Weighted clusters for a compass-type model on the J₁–J₂–J₃ honeycomb lattice, K = (1, 0.8, 0.5)

Spins 1/2 with Pauli matrices σ = (X, Y, Z) sit on the infinite J₁–J₂–J₃ honeycomb lattice. Its 2D cell has two sites (A1, A2), and A2(1,0) is A2 shifted by (1,0) cells. Each cell's twelve bonds form three symmetry classes:
class 1, K₁ = 1: x-bonds A1–A2, A1–A2(1,0), A1–A2(0,1) (first neighbours, making a connected net)
class 2, K₂ = 0.8: y-bonds A1–A1(1,0), A1–A1(0,1), A1–A1(1,−1), A2–A2(1,0), A2–A2(0,1), A2–A2(1,−1) (second neighbours, making separate nets)
class 3, K₃ = 0.5: y-bonds A1–A2(1,1), A1–A2(1,−1), A1–A2(−1,1) (third neighbours, making separate nets)
H = Σ K σᵞᵢσᵞⱼ counts each bond once. Here γ is the bond's own axis. Bound the ground-state energy per site, e.

Bounds are rounded outwards (lower ones down, upper ones up). Unless stated otherwise, gaps and percentages come from the printed numbers.

Let k₁, k₂, k₃ be the means of ⟨σᵞσᵞ⟩ over each class. Then e = 1.5 k₁ + 2.4 k₂ + 0.75 k₃. A site's half of its bonds splits by axis into anticommuting sums, with norms (1.5, 3.15) at A1. Their squares add, so e ≥ −√(1.5² + 3.15²) ≥ −3.4890.

Any state bounds e from above. These repeat a unit along the given cell vectors, perhaps with commuting or disjoint gates on top, so that interval arithmetic can evaluate them on the infinite lattice.
optimized unit | repeated by | e ≤
four unentangled spins | (1,0) (1,−2) | −1.55 + 10⁻⁶
four spins with 24 commuting gates exp(−iθSᶻSᶻ), one a bond, in local axes | (1,0) (1,−2) | −1.6757
one 16-site cluster | (3,−2) (1,2) | −1.6506
one 16-site cluster joined by three 4-site gates | (2,−2) (1,3) | −1.6774

For Anderson's cluster bound, spread one cell's total couplings, 3 for k₁, 4.8 for k₂ and 1.5 for k₃, over the matching terms in a cluster, to make an operator W. Averaged over its symmetry copies, ⟨W⟩ = 2e in the ground state, so e ≥ λ/2 for its lowest eigenvalue λ. The weights can be tuned, and other terms added with weights that cancel over equivalent places, since neither changes that average. These are six of 50 clusters tried with tuned weights, each the best trade-off of bound and simplicity in its size range, except IV, picked as a weaker contrast:
I, A1 with four of its twelve neighbours: A1, A2(1,0), A2(0,1), A1(1,0), A1(0,1)
II, A1 with six of its twelve neighbours: A1, A2, A2(1,0), A2(0,1), A2(1,1), A1(1,0), A1(0,1)
III, a tetrahedron with five of its 20 neighbours: A1, A1(1,0), A1(0,1), A2(0,1), A1(−1,1), A2(−1,1), A2(−1,2), A2, A2(0,2)
IV, a class-2 triangle with six of its 19 neighbours: A1, A1(1,0), A1(1,−1), A2, A2(0,1), A2(2,0), A2(1,1), A2(1,−1), A2(2,−1)
V, A1 with ten of its twelve neighbours: A1, A2, A2(1,0), A2(0,1), A2(1,1), A1(1,0), A1(0,1), A1(1,−1), A1(−1,1), A1(−1,0), A1(0,−1)
VI, a square with ten of its 24 neighbours: A1, A1(−1,0), A2(0,−1), A2(1,−1), A2, A1(0,−1), A2(1,0), A2(−1,0), A1(1,−1), A1(−1,−1), A2(0,1), A1(0,−2), A2(−1,1), A1(1,−2)

The table has certified lower bounds on e, with the number of free weights in brackets. The gap is from a row's best bound to the best trial state's energy, relative to that energy's magnitude, 1.6774.
cluster | sites | bonds by class | equal weights | tuned weights | added pair terms | added four-site terms | gap | seconds
I | 5 | 4+4+2 | −2.2962 | −2.1126 (3) | −2.0442 (9) | −2.0442 (24) | 22% | 0.2
II | 7 | 7+8+3 | −2.1292 | −1.9856 (8) | −1.9266 (24) | −1.9087 (165) | 14% | 2
III | 9 | 7+12+5 | −1.9495 | −1.8972 (11) | −1.8619 (42) | not run | 11% | 2
IV | 9 | 6+9+6 | −2.2120 | −1.9918 (2) | −1.9499 (6) | −1.9430 (12) | 16% | 0.8
V | 11 | 11+17+7 | −1.9220 | −1.8345 (17) | −1.8017 (72) | not run | 7.4% | 21
VI | 14 | 15+24+10 | −1.8487 | −1.7882 (12) | −1.7634 (57) | not run | 5.1% | 47
On VI, tuned weights close 35% of the gap from −1.8487 and added pair terms 14%. The 7 sites of II beat the 9 of IV by 0.0343.

Number the sites of VI from 1 to 14. Each row's terms share its weight evenly.
for | terms | equal weight | mean in a ground state of that W | tuned weight
k₁ | 1–5, 2–5, 3–6, 4–6 | 0.8 | −0.713 | 1.36
k₁ | 1–7, 2–8, 3–10, 4–9 | 0.8 | −0.689 | 0.6
k₁ | 1–11, 2–13, 3–12, 4–14 | 0.8 | −0.657 | 0.42
k₁ | 5–6 | 0.2 | −0.757 | 0.5
k₁ | 7–9, 8–10 | 0.4 | −0.733 | 0.12
k₂ | 1–2, 3–4 | 0.4 | −0.354 | 0.48
k₂ | 1–6, 2–6, 3–5, 4–5 | 0.8 | −0.081 | 1.38
k₂ | 1–9, 2–10, 3–8, 4–7 | 0.8 | −0.243 | 0.66
k₂ | 5–7, 5–8, 6–9, 6–10 | 0.8 | −0.246 | 0.96
k₂ | 5–11, 5–13, 6–12, 6–14 | 0.8 | −0.070 | 0.81
k₂ | 7–11, 8–13, 9–14, 10–12 | 0.8 | −0.333 | 0.37
k₂ | 11–13, 12–14 | 0.4 | −0.598 | 0.14
k₃ | 1–4, 2–3 | 0.3 | −0.081 | 0.4
k₃ | 1–13, 2–11, 3–14, 4–12 | 0.6 | −0.431 | 0.43
k₃ | 5–9, 5–10, 6–7, 6–8 | 0.6 | −0.270 | 0.67
Equal weights let k₂ be −0.598 on 11–13 but −0.070 on the equivalent 5–11. Tuning gives these two terms the weights 0.070 and 0.20, and both means become −0.195 in a mixture of the tuned W's lowest states. With these rounded weights, interval Cholesky factorization proves W ≥ −3.5767, so e ≥ −1.7884. The table's −1.7882 comes from a separate certificate, with the weights tuned to seven decimals.

That optimum still tells apart operators that the lattice makes equivalent. Added terms equalize the sets (a), (b) and (c) in turn, each the best of up to four tried, using 14 of the 45 further free weights.
set | added terms | mean just before its turn | weight
(a) | Z₁Z₂, Z₃Z₄ | 0.147 | 0.075
(a) | Z₂Z₆, Z₃Z₅, Z₄Z₅, Z₁Z₆ | 0.137 | 0.172
(a) | Z₁Z₉, Z₄Z₇, Z₃Z₈, Z₂Z₁₀ | 0.136 | 0.059
(a) | Z₅Z₇, Z₆Z₉, Z₅Z₈, Z₆Z₁₀ | 0.123 | −0.101
(a) | Z₅Z₁₁, Z₆Z₁₄, Z₆Z₁₂, Z₅Z₁₃ | 0.119 | −0.356
(a) | Z₈Z₁₃, Z₁₀Z₁₂, Z₇Z₁₁, Z₉Z₁₄ | 0.178 | 0.105
(a) | Z₁₂Z₁₄, Z₁₁Z₁₃ | 0.196 | 0.046
(b) | Y₁Y₅, Y₂Y₅, Y₃Y₆, Y₄Y₆ | 0.115 | −0.44
(b) | Y₁Y₇, Y₂Y₈, Y₄Y₉, Y₃Y₁₀ | 0.166 | 0.377
(b) | Y₁Y₁₁, Y₂Y₁₃, Y₃Y₁₂, Y₄Y₁₄ | 0.135 | −0.171
(b) | Y₅Y₆ | 0.131 | −0.045
(b) | Y₇Y₉, Y₈Y₁₀ | 0.204 | 0.279
(c) | Z₁Z₅, Z₂Z₅, Z₃Z₆, Z₄Z₆ | 0.065 | 0.239
(c) | Z₁Z₇, Z₂Z₈, Z₄Z₉, Z₃Z₁₀ | 0.037 | −0.224
(c) | Z₁Z₁₁, Z₂Z₁₃, Z₃Z₁₂, Z₄Z₁₄ | 0.069 | 0.123
(c) | Z₅Z₆ | 0.055 | −0.027
(c) | Z₇Z₉, Z₈Z₁₀ | 0.025 | −0.111
The 15 earlier weights are now 1.458, 0.441, 0.363, 0.637, 0.101, 0.534, 1.761, 0.664, 1.041, 0.435, 0.293, 0.072, 0.332, 0.239, 0.929. With this rounding, W ≥ −3.5517, so e ≥ −1.7759, a gain of 0.0125. With unrounded weights, the three steps bring 42%, 34% and 24% of the gain. The table's −1.7634 comes from a separate certificate, with all 57 free weights tuned to seven decimals.

The best lower bound is the table's entry for VI with added pair terms, whose certificate isn't printed. So −1.7634 ≤ e ≤ −1.6774, which is 0.1274 to 0.2134 below the unentangled state's −1.55. Diagonalizing 16 sites with periods (3,−2) (1,2) gives an uncertified −1.6979.
uncertified mean | optimum of cluster VI | best trial state | difference × coefficient in e
k₁ | −0.6433 | −0.1804 | 0.6944
k₂ | −0.1952 | −0.3030 | −0.2587
k₃ | −0.4398 | −0.9060 | −0.3497
The last column adds up to 0.0860, which is cluster VI's gap.

Retuning cluster V, without added terms, at other values of K₃ gives these bounds, beside its uncertified means:
K₃ | e ≥ | k₁ | k₂ | k₃
−0.1 | −1.7196 | −0.86 | −0.17 | 0.06
0.1 | −1.7196 | −0.86 | −0.17 | −0.06
0.3 | −1.7540 | −0.83 | −0.18 | −0.17
0.7 | −2.0225 | −0.33 | −0.29 | −0.80
0.9 | −2.2816 | −0.21 | −0.31 | −0.90
1.3 | −2.8435 | −0.14 | −0.32 | −0.96
Used as a trial state at another K₃, the original ground state has energy e + (1.5 k₃)(K₃ − 0.5), which can't be below that row's bound. Since e ≤ −1.6774, K₃ = 1.3 gives k₃ ≥ (−2.8435 + 1.6774)/1.2 ≥ −0.972 and K₃ = −0.1 gives k₃ ≤ (−1.7196 + 1.6774)/(−0.9) ≤ 0.047.